A sum of squares for the XXZ model on a triangle

Each site has a spin ½ with Pauli matrices X, Y, Z, and a string is a product of these. Enclose the lowest eigenvalue E₀ of
  (a) H = X₁X₂ + Y₁Y₂ + X₁X₃ + Y₁Y₃ + X₂X₃ + Y₂Y₃ + 3Z₁Z₂ + 3Z₁Z₃ + 3Z₂Z₃
  (b) H = −4X₁X₂ − 4Y₁Y₂ − 4X₁X₃ − 4Y₁Y₃ − 4X₂X₃ − 4Y₂Y₃ − 3Z₁Z₂ − 3Z₁Z₃ − 3Z₂Z₃
  (c) H = 2X₁X₂ + 2Y₁Y₂ + 2X₁X₃ + 2Y₁Y₃ + 2X₂X₃ + 2Y₂Y₃ + Z₁Z₂ + Z₁Z₃ + Z₂Z₃
  (d) H = −X₁X₂ − Y₁Y₂ − X₁X₃ − Y₁Y₃ − X₂X₃ − Y₂Y₃ − 3Z₁Z₂ − 3Z₁Z₃ − 3Z₂Z₃

Bounds are rounded outwards (lower ones down, upper ones up). Percentages come from the rounded numbers as printed.

(a) Giving each term its own lowest eigenvalue, E₀ ≥ −15. The aim is to write the energy as a constant plus squares A†A, whose means cannot be negative. H is unchanged by the site permutations (1 2 3) and (1 2). Average the ground state over the group that these generate, and write ≃ between operators that then have equal means. Then H ≃ 3X₁X₂ + 3Y₁Y₂ + 9Z₁Z₂. In A†A, two strings with real coefficients leave a cross term only if they commute, and a relative factor i reverses that. Take
  A₁ = X₂X₃ − Y₂Y₃ − iZ₁Y₂X₃ − iZ₁X₂Y₃
    A₁†A₁ = 4 + 4Z₂Z₃ + 4Z₁Z₂ + 4Z₁Z₃ ≃ 4 + 12Z₁Z₂
  A₂ = Y₁Z₂ + Z₁Y₂ + Y₁Z₃ + Y₂Z₃ + Z₁Y₃ + Z₂Y₃
    A₂² = 6 + 2X₁X₂ + 2Z₂Z₃ + 2Y₁Y₃ + 2Z₁Z₃ + 2Y₂Y₃ + 2Y₁Y₂ + 2X₁X₃ + 2X₂X₃ + 2Z₁Z₂ ≃ 6 + 6X₁X₂ + 6Z₁Z₂ + 6Y₁Y₂
Let W = A₁†A₁ + A₂², and compare it with the energy term by term:
operator | coefficient in W | in 2H
X₁X₂ | 6 | 6
Y₁Y₂ | 6 | 6
Z₁Z₂ | 12 + 6 = 18 | 18
1 | 4 + 6 = 10 | 0
So 2H ≃ W − 10. As ⟨W⟩ ≥ 0, E₀ ≥ −5.

For an upper bound, take the state (unnormalized, with Z = 1 on ↑):
  |↑↓↓⟩ − |↓↓↑⟩ on sites 1, 2 and 3, with ⟨X₁X₂⟩ = ⟨Y₁Y₂⟩ = ⟨Z₁Z₂⟩ = ⟨X₂X₃⟩ = ⟨Y₂Y₃⟩ = ⟨Z₂Z₃⟩ = 0, ⟨X₁X₃⟩ = ⟨Y₁Y₃⟩ = ⟨Z₁Z₃⟩ = −1
This gives ⟨H⟩ = −1 − 1 + 3·(−1) = −5. The bounds meet, so E₀ = −5.

(b) Term by term, E₀ ≥ −33. Average as before. Then H ≃ −12X₁X₂ − 12Y₁Y₂ − 9Z₁Z₂. Take
  A₁ = 4 − 5X₂X₃ − 7Y₂Y₃ − 10Z₂Z₃ − 6iY₁X₂Z₃ + 3iZ₁X₂Y₃
    A₁†A₁ = 235 − 180X₂X₃ − 156Y₂Y₃ − 150Z₂Z₃ + 60Y₁Y₃ + 30Z₁Z₃ − 42Z₁Z₂ − 120Y₁Y₂ − 36X₁X₃ ≃ 235 − 216X₁X₂ − 216Y₁Y₂ − 162Z₁Z₂
Let W = A₁†A₁:
operator | in W | in 18H
X₁X₂ | −216 | −216
Y₁Y₂ | −216 | −216
Z₁Z₂ | −162 | −162
1 | 235 | 0
So 18H ≃ W − 235. Thus E₀ ≥ −235/18 ≥ −13.0556.

For an upper bound, take the state:
  |↑↓↓⟩ + |↓↑↓⟩ + |↓↓↑⟩ on sites 1, 2 and 3, with ⟨X₁X₂⟩ = ⟨X₁X₃⟩ = ⟨Y₁Y₂⟩ = ⟨Y₁Y₃⟩ = ⟨X₂X₃⟩ = ⟨Y₂Y₃⟩ = 2/3, ⟨Z₁Z₂⟩ = ⟨Z₁Z₃⟩ = ⟨Z₂Z₃⟩ = −1/3
This gives ⟨H⟩ = −4·(2/3) − 4·(2/3) − 4·(2/3) − 4·(2/3) − 4·(2/3) − 4·(2/3) − 3·(−1/3) − 3·(−1/3) − 3·(−1/3) = −13.

Hence −13.0556 ≤ E₀ ≤ −13, a gap of 0.43% of the trial energy's depth below the spectrum's mean (at 0). Numerically (uncertified) E₀ ≈ −13.0000, so the lower bound has all of the slack.

(c) Term by term, E₀ ≥ −15. Average as before. Then H ≃ 6X₁X₂ + 6Y₁Y₂ + 3Z₁Z₂. Take
  A₁ = X₁X₂ − Y₂Y₃ − Z₁Z₂ + Z₂Z₃ + iX₁Y₂Z₃ + iZ₁X₂Y₃ + 2iX₁Z₂Y₃
    A₁†A₁ = 10 + 6Y₁Y₂ − 2Z₂Z₃ + 6Y₁Y₃ + 6Y₂Y₃ + 6X₂X₃ + 6X₁X₃ − 2Z₁Z₂ + 6X₁X₂ − 2Z₁Z₃ ≃ 10 + 18Y₁Y₂ − 6Z₁Z₂ + 18X₁X₂
  A₂ = Y₁Z₂ + Z₁Y₂ + Y₁Z₃ + Y₂Z₃ + Z₁Y₃ + Z₂Y₃
    A₂² = 6 + 2X₁X₂ + 2Z₂Z₃ + 2Y₁Y₃ + 2Z₁Z₃ + 2Y₂Y₃ + 2Y₁Y₂ + 2X₁X₃ + 2X₂X₃ + 2Z₁Z₂ ≃ 6 + 6X₁X₂ + 6Z₁Z₂ + 6Y₁Y₂
Let W = A₁†A₁ + 5A₂²:
operator | in W | in 8H
X₁X₂ | 18 + 5·6 = 48 | 48
Y₁Y₂ | 18 + 5·6 = 48 | 48
Z₁Z₂ | −6 + 5·6 = 24 | 24
1 | 10 + 5·6 = 40 | 0
So 8H ≃ W − 40. Thus E₀ ≥ −5.

For an upper bound, take the state:
  |↑↓↓⟩ − |↓↓↑⟩ on sites 1, 2 and 3, with ⟨X₁X₂⟩ = ⟨Y₁Y₂⟩ = ⟨Z₁Z₂⟩ = ⟨X₂X₃⟩ = ⟨Y₂Y₃⟩ = ⟨Z₂Z₃⟩ = 0, ⟨X₁X₃⟩ = ⟨Y₁Y₃⟩ = ⟨Z₁Z₃⟩ = −1
This gives ⟨H⟩ = 2·(−1) + 2·(−1) − 1 = −5. The bounds meet, so E₀ = −5.

(d) Term by term, E₀ ≥ −15. Average as before. Then H ≃ −3X₁X₂ − 3Y₁Y₂ − 9Z₁Z₂. Take
  A₁ = X₁X₃ − X₂X₃ + iY₁Z₂X₃ − iZ₁Y₂X₃
    A₁†A₁ = 4 − 4X₁X₂ − 4Z₁Z₂ − 4Y₁Y₂
Let W = 3A₁†A₁:
operator | in W | in 4H
X₁X₂ | 3·(−4) = −12 | −12
Y₁Y₂ | 3·(−4) = −12 | −12
Z₁Z₂ | 3·(−4) = −12 | −36
1 | 3·4 = 12 | 0
So 4H ≃ W − 12 − 24Z₁Z₂. As ⟨W⟩ ≥ 0 and no string's mean exceeds 1 in size, E₀ ≥ (−12 − 24)/4 = −9.

For an upper bound, take the state:
  |↑↑↑⟩ on sites 1, 2 and 3, with ⟨X₁X₂⟩ = ⟨X₁X₃⟩ = ⟨Y₁Y₂⟩ = ⟨Y₁Y₃⟩ = ⟨X₂X₃⟩ = ⟨Y₂Y₃⟩ = 0, ⟨Z₁Z₂⟩ = ⟨Z₁Z₃⟩ = ⟨Z₂Z₃⟩ = 1
This gives ⟨H⟩ = −3 − 3 − 3 = −9. The bounds meet, so E₀ = −9.